Two qubits with XY exchange, and one mode with tilted coupling

With Pauli matrices X, Y, Z and an untruncated oscillator a, in units of a's quantum,
H = 1.5(Z₁ + Z₂) + X₁X₂ + Y₁Y₂ + a†a + (0.4(X₁ − X₂) + 0.2(Z₁ − Z₂))(a + a†).
Bound the ground energy E from below, by sums of squares and by constraints on the ground state's moments.

Bounds are rounded outwards (lower ones down, upper ones up). Gaps and percentages come from the printed numbers, unless stated otherwise.

H is real and commutes with the relabelling (2 → 1, 1 → 2, a → −a). A Ritz state with up to 8 quanta gives E ≤ −3.1979395, which is S ≈ 0.198 below the uncoupled level at −3.000. Dropping the square A†A with A = 0.4(X₁ − X₂) + 0.2(Z₁ − Z₂) + a leaves −0.4 + 1.5(Z₁ + Z₂) + 1.32X₁X₂ + 0.16(X₁Z₂ + Z₁X₂) + Y₁Y₂ + 0.08Z₁Z₂, so E ≥ −3.3480, a gap of 0.76 S.

Any other squares A†A may be dropped too, if what remains acts on the qubits alone. Letting A combine a, a† and qubit operators of the same symmetry gives −3.2040, closing 96% of that gap. Further terms in A, the best pair first, with the runners-up in brackets:
X₁X₂a and X₁X₂a†: −3.1991, 99% closed (in their place, the pair with Z₁Z₂a would reach about −3.1995 and that with Y₁Y₂a −3.2002).
Y₁Y₂a and Y₁Y₂a†: −3.19823, 99.8% closed (in their place, the pair with Z₁Z₂a would reach about −3.19823 and that with (X₁a + X₂a) −3.19867).

Pruned and rounded, such a certificate is H = R + Σ Qᵢⱼvᵢ†vⱼ, with Q positive semidefinite and given by its lower triangle:
v = (X₁ − X₂, i(Y₁ − Y₂), Z₁ − Z₂, i(X₁Y₂ − Y₁X₂), X₁Z₂ − Z₁X₂, i(Y₁Z₂ − Z₁Y₂), a, a†, X₁X₂a, Y₁Y₂a),
Q = [0.313; −0.279, 0.297; 0.119, −0.114, 0.224; −0.112, 0.106, −0.219, 0.216; 0.14, −0.13, 0.01, −0.008, 0.088; −0.122, 0.128, −0.004, 0.004, −0.063, 0.089; 0.093, −0.045, 0.038, −0.029, −0.019, −0.014, 0.314; 0.127, −0.133, 0.09, −0.086, 0.056, −0.042, 0, 0.073; −0.088, −0.018, −0.028, 0.036, −0.043, 0.013, 0, 0, 0.301; −0.015, 0.045, −0.029, 0.036, 0.019, 0.092, 0, 0, 0, 0.312].
Expanding reproduces H's terms with oscillators, here up to adjoints and relabelling:
X₁a: 0.093 + 0.127 + 0.088 + 0.092 = 0.4
Z₁a: 0.038 + 0.09 + 0.036 + 0.036 = 0.2
a†a: 0.314 + 0.073 + 0.301 + 0.312 = 1
iY₁a: 0.045 − 0.133 + 0.045 + 0.043 = 0
iX₁Y₂a: 0.028 + 0.029 + 0.029 − 0.086 = 0
X₁Z₂a: −0.018 − 0.019 + 0.056 − 0.019 = 0
iY₁Z₂a: 0.015 + 0.014 − 0.042 + 0.013 = 0
What remains is R = −2.527 + 0.476(X₁ + X₂) + 0.28(Z₁ + Z₂) + 0.408X₁X₂ + 0.478(X₁Z₂ + Z₁X₂) + 0.406Y₁Y₂ − 0.128Z₁Z₂, whose lowest eigenvalue gives E ≥ −3.218. This short version closes 87% of the first gap.

Allowing every A that is linear in the oscillator is the same as minimizing ⟨H⟩ over moments of degree 2 with all ⟨A†A⟩ ≥ 0, and gives −3.197993. An eigenstate also has ⟨[H, O]⟩ = 0, which that optimum violates. Of the most violated cases, these four gain most, with shares from unrounded bounds:
[H, X₁a] = −0.4 + 0.2iY₁ + 0.4X₁X₂ + 0.2X₁Z₂ − X₁a + 3iY₁a − 2iZ₁Y₂a + 0.4i(Y₁a² + Y₁a†a) has the mean 4.8e-4. Imposed alone, it closes under 1% of what is left.
[H, iY₁Z₂a] = 0.2iY₁ + 0.2X₁Z₂ − 0.4(Y₁Y₂ + Z₁Z₂) − 2X₂a + 3X₁Z₂a − iY₁Z₂a + 0.4(X₁Z₂a² + X₁Z₂a†a) − 0.8(Y₁Y₂a² + Y₁Y₂a†a + Z₁Z₂a² + Z₁Z₂a†a) has the mean 4.5e-4. Imposed alone, it closes under 1% of what is left.
[H, Z₁a] = −0.2 − 0.4iY₁ + 0.4Z₁X₂ + 0.2Z₁Z₂ − Z₁a + 2i(X₁Y₂a − Y₁X₂a) − 0.8i(Y₁a² + Y₁a†a) has the mean 2.3e-4. Imposed alone, it closes under 1% of what is left.
[H, iX₁Y₂a] = −0.4iY₂ − 0.2(X₁X₂ + Y₁Y₂) + 0.4X₁Z₂ + 2(Z₁a − Z₂a) + 3(X₁X₂a − Y₁Y₂a) − iX₁Y₂a − 0.4(X₁X₂a² + X₁X₂a†a + Y₁Y₂a² + Y₁Y₂a†a) + 0.8(X₁Z₂a² + X₁Z₂a†a) has the mean 2.0e-4. Imposed alone, it closes under 1% of what is left.
A ground state has ⟨O†[H, O]⟩ ≥ 0 as well, since O cannot lower its energy. One case limits the fourth moment:
O = a²: ⟨0.8(X₁a†²a − X₂a†²a) + 0.4(Z₁a†²a − Z₂a†²a) + 2a†²a²⟩ ≤ 0.

In the table O runs over the products whose commutator fits the degree, and ⟨Oᵢ†[H, Oⱼ]⟩ is a positive matrix. A row keeps the bound from a subset of its constraints if that came out higher.
constraints | moments | lower bound | gap/S | time
degree 2: squares | 29 | −3.197993 | 2.7e-4 | 10 ms
and [H, O] | 29 | −3.197967 | 1.4e-4 | 20 ms
and O†[H, O] | 29 | −3.197967 | 1.4e-4 | 50 ms
degree 4: squares alone | 68 | −3.197993 | 2.7e-4 | 20 ms
and O†[H, O] for O = a² | 68 | −3.1979439 | 2.2e-5 | 20 ms
and [H, O] | 68 | −3.1979407 | 6.1e-6 | 20 ms
and O†[H, O] | 68 | −3.1979407* | 6.1e-6 | 0.1 s
*Proved, but the solver was too inaccurate to tell whether these constraints give more.
Squares of degree 4 alone gain nothing, as their quartic terms cannot cancel. The solver's residuals are bounded with the ground state's ‖aᵏψ‖ ≤ 1.2ᵏ, which follows from taking those powers for O. Maximizing ⟨H⟩ under the last row's constraints gives E ≤ −3.1979380 with no trial state.

With ⟨H⟩ held below the Ritz bound, the sixth row encloses these moments of the equal mixture of ground states:
moment | first row's optimum (uncertified) | proved
⟨Z₁⟩ | −0.884 | [−0.8846, −0.8844]
⟨X₁X₂⟩ | −0.174 | [−0.1740, −0.1739]
⟨Y₁Y₂⟩ | −0.041 | [−0.0410, −0.0409]
⟨X₁a⟩ | −0.295 | [−0.2945, −0.2944]
⟨Z₁a⟩ | −0.026 | [−0.0260, −0.0259]
⟨a²⟩ | 0.246 | [0.2459, 0.2460]
⟨a†a⟩ | 0.163 | [0.1623, 0.1624]